Two-dimensional LiHe⁴⁺ at a bond length of 1, odd in x: finding a lower bound with a short, complete proof

An electron moves in the xz plane around two fixed nuclei on the z axis: A, of charge 3, at z = −0.5, and B, of charge 2, at z = 0.5. Its distances are a from A and b from B. E is the lowest level that is odd in x. In atomic units, without the constant Coulomb energy between A and B,
  H = −∇²/2 + V, with V = −3/a − 2/b.
A large variational calculation gives E ≈ −3.87925 (computed), and the continuum for this symmetry starts at 0. The task is to prove a lower bound without a basis set.

The configurations are |a − b| ≤ 1 ≤ a + b. Let c = (a² + b² − 1)/(2ab), the cosine of the angle between the directions to A and B. The lowest state is unique and has no nodes beyond those that its symmetry forces, so it is χ times a function of a and b, where χ = x. As ∇²χ = 0, ∇²(χf) = χΔf, where Δf = ∇²f + 2∇χ·∇f/χ. Then
  |∇a|² = 1, |∇b|² = 1, ∇a·∇b = c, Δa = 3/a, Δb = 3/b.

The local energy of φ = χ exp(−S) is
  W = Hφ/φ = V + ΔS/2 − |∇S|²/2.
For any state ψ of this form, integration by parts gives ⟨ψ|H − W|ψ⟩ = ∫|∇ψ − ψ∇φ/φ|²/2 ≥ 0, so E ≥ inf W (Barta's inequality). Here S must be finite inside the region. It may have cusps, but no kink across a line, which would add a delta function to W. To be checked by hand, the proof must be short, so allow at most 25 terms in the numerator of W minus a constant, as one fraction in a and b. Limits are for ε → 0⁺. Proved bounds are rounded outwards.

A beam search adds simple terms to S one at a time, within that limit, with constants sized from the variational calculation. At each step it keeps up to three forms of S, judged by their gap to the computed E and the length of the numerator, and in all it tries about 60. The steps below retrace the start of the winning form, and show in hindsight that all but the last fall short of the final bound. Each new term is compared with others that are picked afterwards, from those that do clearly worse, or from the best few of those that are too long for the search.

Start with S = αa + βb, for which
  W = 3(α − 2)/(2a) + (3β − 4)/(2b) − α²/2 − β²/2 − αβc.
A search over simple configurations finds a few that bound inf W from above.
  At a = ε, b = 1 + ε (at A), εW tends to C₁ = 3α/2 − 3, which must not be negative.
  At a = 1.5, b = 0.5 (on the axis, on the side of B), W is W₁ = −α²/2 − αβ − β²/2 + α + 3β − 6.
So inf W ≤ W₁ + 4C₁/3 = −α²/2 − αβ − β²/2 + 3α + 3β − 10 = −11/2 − (α + β − 3)²/2. Whatever the coefficients, that is at most −5.5.

Some candidates for a term γf, with all the coefficients optimized (computed):
  f | terms in the numerator | best γ | inf W
  ln(3 − a + b) | 15 | 4.8 | −3.98
  a/(1 + b) | 21 | −1.5 | −5.02
  ln(3 + a − b) | 15 | 4.3 | −4.13
  (a − b)⁴ | 37 | −0.15 | −4.32
The winning form has f = ln(3 − a + b), for which Δf = −3/(a(3 − a + b)) + 3/(b(3 − a + b)) + 2(c − 1)/(3 − a + b)², so that S = αa + βb + γ ln(3 − a + b).
The winning form has one more term, ln(1 + a + b), which raises inf W to about −3.917 (computed). But no short proof is found beyond this step, so stop here.
This step's optimum has α ≈ 3.27, β ≈ −0.689 and γ ≈ 4.84. To leave room to round the coefficients, aim for E ≥ −3.99. The best bound proved along the way is E ≥ −3.93, with S = 67a/20 − 11b/20 + 19 ln(3 − a + b)/4 − 3 ln(1 + a + b)/10, but its proof is not short enough to check by hand.

Round the coefficients to fractions one at a time, optimizing the rest again. Repeat with larger denominators, and keep the shortest proof found. With S = 49a/15 − 7b/10 + 29 ln(3 − a + b)/6,
  ∂S/∂a = 49/15 − 29/(6(3 − a + b)) = (149 − 98a + 98b)/(30(3 − a + b))
  ∂S/∂b = 29/(6(3 − a + b)) − 7/10 = (82 + 21a − 21b)/(30(3 − a + b))
  ΔS = 49/(5a) − 21/(10b) − 29/(2a(3 − a + b)) + 29/(2b(3 − a + b)) + 29(c − 1)/(3(3 − a + b)²)
Multiply W + 3.99 by D = 1800ab(3 − a + b)², which is positive, one part at a time:
  D(V + 3.99) = −32400a − 48600b + 21600a² + 75438ab − 32400b² − 3600a³ − 41292a²b + 50292ab² − 5400b³ + 7182a³b − 14364a²b² + 7182ab³
  DΔS/2 = −4350 + 22140a + 40230b + 2640a² − 46860ab + 44220b² − 1890a³ + 12600a²b − 19530ab² + 8820b³
  D|∇S|²/2 = ab(149 − 98a + 98b)² + (149 − 98a + 98b)(82 + 21a − 21b)(−1 + a² + b²) + ab(82 + 21a − 21b)²
    = −12218 + 4907a − 4907b + 14276a² + 24809ab + 14276b² − 4907a³ − 20853a²b + 20853ab² + 4907b³ − 2058a⁴ + 14161a³b − 24206a²b² + 14161ab³ − 2058b⁴
  N = D(W + 3.99) = 7868 − 15167a − 3463b + 9964a² + 3769ab − 2456b² − 583a³ − 7839a²b + 9909ab² − 1487b³ + 2058a⁴ − 6979a³b + 9842a²b² − 6979ab³ + 2058b⁴
Put a = 1 − v + w and b = v + w, with 0 ≤ v ≤ 1 and w ≥ 0. Then
  N = 4140 − 25756v − 3268w + 70704v² − 6536vw + 5012w² − 74484v³ − 3268v²w + 10024vw² + 27916v⁴ + 5012v²w²
    Its terms come closest to cancelling near v = 0.37, w = 0.33, so try simple squares, including some that are small there, and choose among them by linear programming:
    = 303(1 − v)²(3 − 8v)² + 10(1 − 3w)²(55 + 109v + 55v²) + 856(1 − 3v)²(1 − v)² + 51v²(3 − 8v)²/4 + 7 + 32w + v²/4 + 4vw + 62w² + 32v²w + 214vw² + 4v⁴ + 62v²w²
In the final forms, every term is a product of squares and of factors that are nonnegative in the allowed ranges, so W ≥ −3.99 everywhere, and E ≥ −3.99.